Blume–Emery–Griffiths model on the lattice of A15 chains, with J₁, J₂, K₁, h and D

The infinite lattice of A15 chains has sites (0,2,−1), (2,−1,0), (2,1,0), (0,2,1), (−1,0,2), (1,0,2), repeated with periods (4,0,0), (0,4,0) and (0,0,4), with metric R² = x² + y² + z². Each site has a spin S = 0 or ±1, and H = Σ J SᵢSⱼ + Σ K Sᵢ²Sⱼ² + Σ D Sᵢ² − Σ h Sᵢ, counting each pair once, with couplings labelled by symmetry class.

class | R² | example | pairs per site
1 | 4 | (2,−1,0) to (2,1,0) | 1
2 | 6 | (2,1,0) to (0,2,1) | 4

Bound the ground-state energy per site, E₀, for (J₁, J₂, K₁, h, D) = (4, 1, 2, 6, 5), (3, 1, 3, 1, 1) and (4, 2, 3, 29, 1).

With spatial averages M = ⟨S⟩, Q = ⟨S²⟩, C = ⟨SᵢSⱼ⟩ and X = ⟨Sᵢ²Sⱼ²⟩, the energy per site is E = J₁C₁ + 4J₂C₂ + K₁X₁ − hM + DQ. An inequality that holds in every state of a small cluster can be averaged over all the cluster's symmetry images. That makes it a linear constraint on these moments in any configuration, periodic or not. Below, a, b, c, … are the values on a cluster's sites, in order, and brackets give the classes of their pairs. Each step adds a constraint that the last optimum violates, and minimizes E again. The steps were picked from a wider search, with the final certificate known.

For (4, 1, 2, 6, 5), E = −6M + 5Q + 4C₁ + 4C₂ + 2X₁. Term by term, E ≥ −14 at the moments (M, Q, C₁, C₂, X₁) = (1, 0, −1, −1, 0).
On the site a (2,1,0), the integer N = a has ⟨N⟩ = M and ⟨N²⟩ = Q, so N(N−1) ≥ 0 gives L₁ = −M + Q ≥ 0. It was −1 at the last optimum; now linear programming gives E ≥ −9 at (1, 1, −1, −1, 0).
On (2,1,0), (0,2,1) [in class 2], (a+b)(a+b−1) ≥ 0 gives L₂ = −M + Q + C₂ ≥ 0. It was −1; now E ≥ −5 at (1, 1, −1, 0, 0).
On (2,−1,0), (2,1,0) [in class 1], (a+b)(a+b−1) ≥ 0 gives L₃ = −M + Q + C₁ ≥ 0. It was −1; now E ≥ −3 at (0, 1, −1, −1, 0).
On the sites of L₃, ab + a²b² ≥ 0 in all 3² states, so L₄ = C₁ + X₁ ≥ 0. It was −1; now E ≥ −1 at (1, 1, 0, 0, 0).
On the sites of L₃, −a² − b² + a²b² ≥ −1 in all 3² states, so L₅ = 1 − 2Q + X₁ ≥ 0. It was −1, but (0, 1, −1, −1, 1) still reaches −1.
On the equilateral triangle a (2,1,0), b (0,2,1), c (1,0,2) [all pairs in class 2], (a+b+c)(a+b+c−1) ≥ 0 gives L₆ = −M + Q + 2C₂ ≥ 0. It was −1; now E ≥ −1/2 at (1/2, 1/2, 0, 0, 0).
On the sites of L₆, (a+b+c−1)(a+b+c−2) ≥ 0 gives L₇ = 2 − 9M + 3Q + 6C₂ ≥ 0. It was −1; now E ≥ −1/3 at (1/3, 1/3, 0, 0, 0).
On the tetrahedron a (2,−1,0), b (2,1,0), c (1,0,2), d (3,0,2) [ab, cd in class 1; ac, ad, bc, bd in 2], N = a+b+c+d has ⟨N⟩ = 4M and ⟨N²⟩ = 4Q + 4C₁ + 8C₂, so (N−1)(N−2) ≥ 0 gives L₈ = 1 − 6M + 2Q + 2C₁ + 4C₂ ≥ 0. It was −1/3; now E ≥ −1/4 at (1/4, 1/4, 0, 0, 0).
The certificate is E + 1/4 = 3L₃ + (1/2)L₄ + (3/2)L₆ + (1/4)L₈ + (3/2)X₁, in which no term is negative. From above, a search of periodic cells suggests S = +1 at (−1,0,−2), (2,−1,0), (0,2,1), (5,0,2), (0,−2,3), (2,1,4); otherwise S = 0, with periods (4,4,4), (4,−4,4), (−4,4,4) (24-site cell). Per cell SᵢSⱼ sums to 0 over 24 and 0 over 96 pairs, which matches the optimum, so E₀ = −1/4.
Relative to the ordering energy (a uniformly random configuration’s energy minus this one’s), 38/9 + 1/4 = 161/36, the gap went 307%, 196%, 106%, 61%, 17%, 17%, 5.6%, 1.9%, 0, and dropping one constraint reopens it to 17% (L₃), 5.6% (L₄) or 1.9% (L₈). Dropping just L₆ costs nothing. For general couplings the multipliers are D − 2J₂ on L₃, (2J₁ + 4J₂ − h − D)/2 on L₄, (4J₂ − h + D)/2 on L₆, (h − D)/4 on L₈ and (2K₁ + h + D − 2J₁ − 4J₂)/2 on X₁. Varying J₂ alone, the proof holds for 3/4 ≤ J₂ ≤ 7/4.

For (3, 1, 3, 1, 1), E = −M + Q + 3C₁ + 4C₂ + 3X₁. With L₁ to L₈, E ≥ −2 at (−1, 1, −1, −1, 1).
On (2,−1,0), (2,1,0), (1,0,2) [ab in 1; ac, bc in 2], (a+b+c)(a+b+c+1) ≥ 0 gives L₉ = 3M + 3Q + 2C₁ + 4C₂ ≥ 0. It was −6; now E ≥ −11/16 at (1/32, 23/32, −7/16, −11/32, 7/16).
On the sites of L₉, (a+b+c)(a+b+c−1) ≥ 0 gives L₁₀ = −3M + 3Q + 2C₁ + 4C₂ ≥ 0. It was −3/16; now E ≥ −2/3 at (0, 2/3, −1/3, −1/3, 1/3).
On the sites of L₈, N = a+b+c+d has ⟨N⟩ = 4M and ⟨N²⟩ = 4Q + 4C₁ + 8C₂, so N(N+1) ≥ 0 gives L₁₁ = M + Q + C₁ + 2C₂ ≥ 0. It was −1/3; now E ≥ −1/2 at (1/8, 5/8, −1/4, −1/4, 1/4).
The certificate is E + 1/2 = (5/2)L₄ + (1/2)L₅ + (3/2)L₆ + (1/2)L₁₁. Take S = −1 at (−1,0,−2), (2,−1,0), (0,2,1), (5,0,2), (0,−2,3), (2,1,4); S = +1 at (3,0,−2), (0,−2,−1), (−2,1,0), (2,3,0), (1,0,2), (0,2,5); otherwise S = 0, with periods (4,4,4), (4,−4,4), (−4,4,4) (24-site cell). Per cell SᵢSⱼ sums to 0 over 24 and −24 over 96 pairs, and the moments are (0, 1/2, 0, −1/4, 0), so E₀ = −1/2.
Relative to the ordering energy, 2 + 1/2 = 5/2, the gap went 60%, 7.5%, 6.7%, 0, and dropping one constraint reopens it to 28% (L₄), 20% (L₅), 12% (L₆) or 6.7% (L₁₁). The simpler choice of S = 0 everywhere has moments (0, 0, 0, 0, 0), so the certificate's nonzero term is L₅ = 1, and it lies (1/2)·1 = 1/2 above the lower bound.

For (4, 2, 3, 29, 1), E = −29M + Q + 4C₁ + 8C₂ + 3X₁. With L₁ to L₁₁, E ≥ −19 at (1, 1, 0, 3/4, 1).
On the sites of L₂, (a+b−1)(a+b−2) ≥ 0 gives L₁₂ = 1 − 3M + Q + C₂ ≥ 0. It was −1/4; now E ≥ −17 at (1, 1, 0, 1, 1).
On the sites of L₃, (a+b−1)(a+b−2) ≥ 0 gives L₁₃ = 1 − 3M + Q + C₁ ≥ 0. It was −1; now E ≥ −131/9 at (7/9, 1, 1/3, 1/3, 1).
On the sites of L₂, −a − b + ab ≥ −1 in all 3² states, so L₁₄ = 1 − 2M + C₂ ≥ 0. It was −2/9; now E ≥ −41/3 at (2/3, 2/3, 1/3, 1/3, 1/3).
On the sites of L₈, N = a+b+c+d has ⟨N⟩ = 4M and ⟨N²⟩ = 4Q + 4C₁ + 8C₂, so (N−2)(N−3) ≥ 0 gives L₁₅ = 3 − 10M + 2Q + 2C₁ + 4C₂ ≥ 0. It was −1/3; now E ≥ −27/2 at (3/4, 3/4, 1/2, 1/2, 1/2).
The certificate is E + 27/2 = 3L₁ + 3L₅ + 3L₁₃ + 6L₁₄ + (1/2)L₁₅. Take S = 0 at (−1,0,−2), (2,−1,0), (0,2,1), (5,0,2), (0,−2,3), (2,1,4); otherwise S = +1, with periods (4,4,4), (4,−4,4), (−4,4,4) (24-site cell). Per cell SᵢSⱼ sums to 12 over 24 and 48 over 96 pairs, which matches the optimum, so E₀ = −27/2.
Relative to the ordering energy, 2 + 27/2 = 31/2, the gap went 35%, 23%, 6.8%, 1.1%, 0, and dropping one constraint reopens it to 16% (L₅), 9.7% (L₁₃), 2.4% (L₁₄) or 1.1% (L₁₅). Dropping just L₁ costs nothing. As C₁ = 1/2 − L₁ − 2L₁₄ + (1/2)L₁₅, any configuration within ε of E₀ has 1/2 − (1/3)ε ≤ C₁ ≤ 1/2 + ε.

The searches whose results were kept took 0.4 s.